Inner projections for two electrons on a sphere around a magnetic monopole

Two electrons on a sphere that is pierced evenly by four flux quanta have H = ½(π₁² + π₂²) + V, with V = 30/r along the chord r, for unit radius. For a radius of 30 bohr the energy is E/900 hartree. The π are kinetic momenta, every Landau level is kept, and there is no Zeeman term. E is the second level with total angular momentum 0, whose states are spatially symmetric.

Bounds are rounded outwards (lower ones down, upper ones up). Gaps come from the printed numbers.

Write the state as f(r) times the free state in the lowest Landau level. On f, H = 2 + K + V, and means ⟨…⟩ have the weight r⁹ on [0, 2]. Here Krᵏ = ¼k(k + 10) rᵏ − k(k + 8) rᵏ⁻², so Kr = −9/r + (11/4)r and Kr² = −20 + 6r². Its levels are 0, 6, 14, 24, 36, … ⟨Krᵏ⟩ = 0 and ⟨r⟩ = 20/11 give ⟨r⁻¹⟩ = 5/9, ⟨r²⟩ = 10/3, ⟨r³⟩ = 80/13, ⟨r⁴⟩ = 80/7 and ⟨r⁵⟩ = 64/3.

Schwarz's inequality gives V ≥ |g⟩⟨g|/⟨g²/V⟩ for any g. Choosing g = (K − ε)f makes this weaker repulsion solvable: it lifts as many of K's levels above ε as the quadratic form G = ⟨fg⟩ + ⟨g²/V⟩ has negative directions. Try f = 1 − (3/10)r², with Kf = 6 − (9/5)r² and 1/V = r/30:
⟨f²⟩ = ⟨1 − (3/5)r² + (9/100)r⁴⟩ = 1 − 2 + 36/35 = 1/35
⟨rf²⟩ = ⟨r − (3/5)r³ + (9/100)r⁵⟩ = 20/11 − 48/13 + 48/25 = 164/3575.
So G = (82/53625)(ε − 6)² − (1/35)(ε − 6), negative from 6.000 to 24.685. K's next level is 14, so this proves only E − 2 ≥ 14.

At ε = 23.99, two of three levels must be lifted:
f = 1 − 1.15r + 0.33r²
g = 10.35/r − 30.59 + 24.426r − 5.9367r²
⟨fg⟩ ≈ −0.004383
⟨g²/V⟩ ≈ 0.003856;
f = 1 − 1.61r + 0.574r²
g = 14.49/r − 35.47 + 34.1964r − 10.32626r²
⟨fg⟩ ≈ −0.06710
⟨g²/V⟩ ≈ 0.06472.
G ≈ [[−0.000527, −0.000175], [−0.000175, −0.00238]] is negative definite, so E − 2 ≥ 23.99. Bazley's projection on 2, 3, 4, 8 and 16 of K's eigenfunctions gives 16.311, 24.000, 24.66110350, 24.66110434 and 24.661104424.

Building f from the first n of 1, r, r², …, with Rayleigh–Ritz in the same, encloses E − 2. Gaps are relative to V's shift of this level, about 18.7.
n | lower | upper | gap | time
3 | 23.99 | 24.79 | 4.3% | 20 ms
4 | 23.99 | 24.67 | 3.6% | 20 ms
6 | 24.661104368 | 24.661104466 | 5.2×10⁻⁷% | 20 ms
So, with Bazley's lower bound, 26.661104424 ≤ E ≤ 26.661104466.